Weighted clusters for the transverse-field Ising antiferromagnet on the triangle-decorated Union Jack lattice, J = (1, 1, 1, 1, 1), h = 2

Spins 1/2 with Pauli matrices X, Y, Z sit on the infinite Union Jack lattice with an extra site joined to both ends of every bond. Its 2D cell has eight sites (A, B, C1, C2, D1 to D4), and A(1,0) is A shifted by (1,0) cells. Each cell's 18 bonds form five symmetry classes:
class 1, J₁ = 1: A–A(1,0), A–A(0,1) (original bonds, making a connected net)
class 2, J₂ = 1: A–C1, A–C1(−1,0), A–C2, A–C2(0,1) (making a connected net)
class 3, J₃ = 1: A–B, A–B(−1,0), A–B(0,1), A–B(−1,1) (original bonds, making a connected net)
class 4, J₄ = 1: A–D1, A–D2, A–D3, A–D4(−1,0) (making four-arm stars)
class 5, J₅ = 1: B–D1, B–D2(0,−1), B–D3(1,−1), B–D4 (making four-arm stars)
H = Σ J ZᵢZⱼ − h Σ Xᵢ counts each bond once, with h = 2. Bound the ground-state energy per site, e.

Bounds are rounded outwards (lower ones down, upper ones up). Unless stated otherwise, gaps and percentages come from the printed numbers.

Let z₁, z₂, z₃, z₄, z₅ be the means of ⟨ZZ⟩ over each class and x(A), x(B), x(C), x(D) those of ⟨X⟩ over each letter's sites. Then e = 0.25 z₁ + 0.5 z₂ + 0.5 z₃ + 0.5 z₄ + 0.5 z₅ − 0.25 x(A) − 0.25 x(B) − 0.5 x(C) − x(D). A site's X term anticommutes with its half of its bonds, of norm 8 at an A site, 4 at a B site, 1 at a C site and 1 at a D site. Their squares add, so e ≥ −(1/8)√(2² + 8²) − (1/8)√(2² + 4²) − (1/4)√(2² + 1²) − (1/2)√(2² + 1²) ≥ −3.2669.

Any state bounds e from above. These repeat a unit along the given cell vectors, perhaps with commuting or disjoint gates on top, so that interval arithmetic can evaluate them on the infinite lattice.
optimized unit | repeated by | e ≤
16 unentangled spins | (1,1) (1,−1) | −2.1611
16 spins with 36 commuting gates exp(−iθSᶻSᶻ), one a bond, in local axes | (1,1) (1,−1) | −2.2222
one 16-site cluster | (1,1) (1,−1) | −2.2026
one 16-site cluster joined by three 4-site gates | (1,1) (1,−1) | −2.2266

For Anderson's cluster bound, spread one cell's total couplings, 2 for z₁, 4 for z₂, 4 for z₃, 4 for z₄, 4 for z₅, −2 for x(A), −2 for x(B), −4 for x(C) and −8 for x(D), over the matching terms in a cluster, to make an operator W. Averaged over its symmetry copies, ⟨W⟩ = 8e in the ground state, so e ≥ λ/8 for its lowest eigenvalue λ. The weights can be tuned, and other terms added with weights that cancel over equivalent places, since neither changes that average. These are five of 38 clusters tried with tuned weights, each the best trade-off of bound and simplicity in its size range, except III, picked as a weaker contrast:
I, a triangle with five of its 28 neighbours: A, B, A(0,−1), C2, A(1,0), A(1,−1), D1, D2(0,−1)
II, a triangle with seven of its 28 neighbours: A, B, A(0,−1), C2, A(1,0), A(1,−1), D1, D2(0,−1), D4, D3(1,−1)
III, a class-1 bond with eight of its 27 neighbours: A, A(1,0), B, B(0,1), C1(1,0), C1(−1,0), D1, D2, D4, D3(1,0)
IV, a triangle with eight of its 28 neighbours: A, B, A(0,−1), C2, B(−1,0), A(1,0), A(1,−1), D1, D2(0,−1), D4, D3(1,−1)
V, B with its eight neighbours and four further sites: B, A, A(1,0), A(0,−1), A(1,−1), D1, D4, D2(0,−1), D3(1,−1), C1, C2, C1(0,−1), C2(1,0)

The table has certified lower bounds on e, with the number of free weights in brackets. The gap is from a row's best bound to the best trial state's energy, relative to that energy's magnitude, 2.2266.
cluster | sites | bonds by class | equal weights | tuned weights | added pair terms | added three-site terms | gap | seconds
I | 8 | 4+2+4+2+2 | −2.3465 | −2.3013 (4) | −2.2954 (13) | −2.2937 (59) | 3.0% | 0.7
II | 10 | 4+2+4+4+4 | −2.3207 | −2.2892 (7) | −2.2849 (35) | not run | 2.6% | 0.8
III | 10 | 1+2+4+4+4 | −2.4505 | none free | none free | none free | 10% | 0.1
IV | 11 | 4+2+6+4+4 | −2.3697 | −2.2853 (9) | −2.2811 (42) | not run | 2.4% | 3
V | 13 | 4+8+4+4+4 | −2.2801 | none free | none free | not run | 2.4% | 3
The 8 sites of I beat the 10 of III by 0.1568.

Number the sites of IV from 1 to 11. Each row's terms share its weight evenly.
for | terms | equal weight | mean in a ground state of that W | tuned weight
z₁ | 1–3 | 0.5 | 0.613 | 1.47
z₁ | 1–6, 3–7 | 1 | −0.303 | 0.5
z₁ | 6–7 | 0.5 | −0.324 | 0.03
z₂ | 1–4, 3–4 | 4 | −0.556 | 4
z₃ | 1–2, 2–3 | 4/3 | −0.290 | 2.25
z₃ | 1–5, 3–5 | 4/3 | −0.600 | 0.4
z₃ | 2–6, 2–7 | 4/3 | −0.009 | 1.35
z₄ | 1–8, 3–9 | 2 | −0.241 | 2.84
z₄ | 6–10, 7–11 | 2 | −0.323 | 1.16
z₅ | 2–8, 2–9 | 2 | −0.176 | 2.47
z₅ | 2–10, 2–11 | 2 | −0.280 | 1.53
x(A) | 1, 3 | −1 | 0.581 | −1.99
x(A) | 6, 7 | −1 | 0.817 | −0.01
x(B) | 2 | −1 | 0.794 | −2
x(B) | 5 | −1 | 0.731 | 0
x(C) | 4 | −4 | 0.777 | −4
x(D) | 8, 9 | −4 | 0.931 | −5.43
x(D) | 10, 11 | −4 | 0.895 | −2.57
Equal weights let z₃ be −0.600 on 1–5 but −0.009 on the equivalent 2–6. Tuning gives these two terms the weights 0.20 and 0.68, and both means become −0.123 in a mixture of the tuned W's lowest states. With these rounded weights, interval Cholesky factorization proves W ≥ −18.2822, so e ≥ −2.2853.

That optimum still tells apart operators that the lattice makes equivalent. Added terms equalize the sets (a) and (b) in turn, each the best of up to four tried, using five of the 33 further free weights.
set | added terms | mean just before its turn | weight
(a) | Y₁Y₃ | 0.266 | 0.55
(a) | Y₁Y₆, Y₃Y₇ | 0.139 | −0.5
(a) | Y₆Y₇ | 0.255 | −0.05
(b) | Y₁Y₉, Y₃Y₈ | −0.061 | −0.27
(b) | Y₁Y₁₀, Y₃Y₁₁ | 0.001 | 0.19
(b) | Y₆Y₈, Y₇Y₉ | −0.017 | 0.08
(b) | Y₆Y₁₁, Y₇Y₁₀ | −0.058 | 0
The 18 earlier weights are now 1.94, −0.07, 0.13, 4, 2.18, 0.49, 1.33, 2.54, 1.46, 2.31, 1.69, −1.86, −0.14, −2, 0, −4, −4.95, −3.05. With this rounding, W ≥ −18.2575, so e ≥ −2.2822, a gain of 0.0031. With unrounded weights, the two steps bring 71% and 29% of the gain. The table's −2.2811 comes from a separate certificate, with all 42 free weights tuned to seven decimals.

The best lower bound is the table's entry for V with equal weights, whose certificate isn't printed. So −2.2801 ≤ e ≤ −2.2266, which is 0.0655 to 0.1190 below the unentangled state's −2.1611.
uncertified mean | optimum of cluster V | best trial state | difference × coefficient in e
z₁ | −0.3076 | −0.6948 | −0.0968
z₂ | −0.1852 | −0.0527 | 0.0663
z₃ | −0.1553 | −0.0272 | 0.0641
z₄ | −0.2895 | −0.3221 | −0.0163
z₅ | −0.1744 | −0.2067 | −0.0162
x(A) | 0.7711 | 0.4805 | 0.0727
x(B) | 0.8406 | 0.9002 | −0.0149
x(C) | 0.9458 | 0.9885 | −0.0214
x(D) | 0.9251 | 0.9091 | 0.0160
The last column adds up to 0.0535, which is cluster V's gap.

Retuning cluster IV, without added terms, at other values of h gives these bounds, beside some of its uncertified means:
h | e ≥ | x(A) | x(B) | x(C) | x(D)
0.5 | −1.0626 | 0.45 | 0.54 | 0.82 | 0.72
1 | −1.4327 | 0.59 | 0.70 | 0.87 | 0.82
1.5 | −1.8452 | 0.71 | 0.80 | 0.90 | 0.88
2.5 | −2.7426 | 0.85 | 0.90 | 0.95 | 0.95
3 | −3.2108 | 0.88 | 0.92 | 0.96 | 0.96
4 | −4.1670 | 0.92 | 0.95 | 0.97 | 0.98
Used as a trial state at another h, the original ground state has energy e + (−0.125 x(A) − 0.125 x(B) − 0.25 x(C) − 0.5 x(D))(h − 2), which can't be below that row's bound. Since e ≤ −2.2266, h = 4 gives 0.125 x(A) + 0.125 x(B) + 0.25 x(C) + 0.5 x(D) ≤ (−4.1670 + 2.2266)/(−2) ≤ 0.971 and h = 1 gives 0.125 x(A) + 0.125 x(B) + 0.25 x(C) + 0.5 x(D) ≥ (−1.4327 + 2.2266)/1 ≥ 0.793.